Two-sided bounds on the π ionization energies of squaric acid

Squaric acid, C₄H₂O₄, has the SMILES O=c1c(O)c(O)c1=O, whose order numbers its heavy atoms. It is held planar, with these (y, z) in Å: O1 (1.89, 1.64), C2 (0.85, 1.03), C3 (0.50, −0.42), O4 (1.23, −1.54), C5 (−0.85, −0.19), O6 (−1.96, −0.93), C7 (−0.69, 1.30), O8 (−1.42, 2.26), H on O4 (2.17, −1.29), H on O6 (−1.72, −1.88). Ĥ is the Coulomb Hamiltonian of 10 π electrons (48 more are frozen) in 8 orbitals: π₁² π₂² π₃² π₄² π₅² of Hartree–Fock (RHF) in cc-pVDZ, and the 3 virtual π combinations closest to the STO-3G space. Its rounded integrals define a finite-basis problem, not the continuum one. Energies are in eV, with totals counted from E(RHF) = −452.058 Eh. The Fock levels are π₁ −18.31 (26% on O4), π₂ −16.73 (45% on O6), π₃ −15.76 (24% on O1), π₄ −14.38 (37% on O8), π₅ −10.18 (26% on C3), π₆ 4.34 (30% on C5), π₇ 4.69 (29% on C7) and π₈ 10.86. Percentages are uncertified weights of orbitals on atoms and, below, of vectors in excitations i → a of the RHF determinant (only the largest are listed).

ψ is the lowest of 1176 ¹A′ states (in Cs). Bound the vertical ionization energies I₁ ≤ I₂ ≤ …, counted within each symmetry, to ²A″ states of C₄H₂O₄⁺ in the same orbitals, with trial spaces of up to n + 1 holes and n particles (1h, 2h1p, …) and sharp floors under higher levels. Bounds are rounded outwards. Widths are taken from the printed bounds; other table entries, intermediate steps and diagnostics use unrounded values.

As exceptions, the intervals for I + ε and comparisons between bounds come from the printed numbers. In the tables, the Ritz value θ₁ is an upper bound, and so is rounded up.

A converged Temple bound fixes ψ's energy at −1.9618. Counted from there, Ritz values θ_j are upper bounds on I_j. Let W be the Gram matrix of their residuals, with W₁₁ = σ₁². Let β_m be level m + 1, rounded down after an untimed diagonalization and proved by a Cholesky factorization, so that I_(m+1) ≥ β_m. If θ_m < β_m, the eigenvalues of the m×m matrix θ_j δ_jk − W_jk/√((β_m − θ_j)(β_m − θ_k)) are lower bounds on I₁ to I_m (Lehmann; Temple for m = 1).

²A″ has 2352 states, beginning with 87% π₅ hole, 69% π₄ hole, 58% π₃ hole and 75% π₂ hole, and β₁ = 12.87, β₂ = 13.93 and β₃ = 15.22. The bare π₅ hole has θ = 10.180 + 1.962, and 31% of its variance is from 2h1p terms; its largest part is 12% π₃ π₄ π₅ → π₇ π₈. At 4h3p, θ₁ = 9.612, θ₂ = 12.906, W₁₁ = 2.912, W₂₂ = 1.577 and |W₁₂| = 0.07766. Temple gives I₁ ≥ 9.612 − 2.912/(12.87 − 9.612) ≈ 8.71. For m = 2 the diagonal is 9.612 − 2.912/4.318 = 8.94 and 12.906 − 1.577/1.024 = 11.37, and the coupling 0.07766/√(4.318×1.024) = 0.0369, so I₁ ≥ 8.93 and I₂ ≥ 11.36.
space | size | ms | θ₁ | σ₁ | I₁ ≥ (m = 1) | I₁ ≥ (m = 2) | I₁ ≥ (m = 3) | I₂ without β₁ | I₃ without β₂
1h | 5 | 16 | 12.15 | 7.26 | −60.25 | – | – | ≤ 16.35 | ≤ 17.73
2h1p | 80 | 16 | 11.24 | 6.54 | −14.94 | – | – | ≤ 14.28 | ≤ 15.45
3h2p | 470 | 35 | 9.70 | 2.42 | 7.85 | −0.38 | 1.57 | [8.31, 13.20] | [8.63, 14.32]
4h3p | 1280 | 330 | 9.62 | 1.71 | 8.71 | 8.93 | 9.05 | [12.22, 12.91] | [12.35, 13.98]
5h4p | 2027 | 1300 | 9.557 | 0.304 | 9.528 | 9.535 | 9.540 | [12.804, 12.878] | [13.77, 13.94]
6h5p | 2312 | 2100 | 9.5555 | 0.155 | 9.5481 | 9.5499 | 9.5511 | [12.8727, 12.8752] | [13.917, 13.931]
At 5h4p, m = 3 is 1.7 times as tight as Temple. At 3h2p, m = 2 is 5.4 times looser than Temple.

The best bounds, including those from β, compare with Koopmans' theorem (ε is the Fock level, as rounded) as follows, for the distinct tabulated levels enclosed to within 2 eV:
state | largest part | I | width/I | Koopmans' −ε | I + ε
1 ²A″ | 87% π₅ hole | [9.5511, 9.5555] | 0.046% | 10.18 | [−0.6289, −0.6245]
2 ²A″ | 69% π₄ hole | [12.8727, 12.8752] | 0.019% | 14.38 | [−1.5073, −1.5048]
3 ²A″ | 58% π₃ hole | [13.93, 13.931] | 0.0072% | 15.76 | [−1.830, −1.829]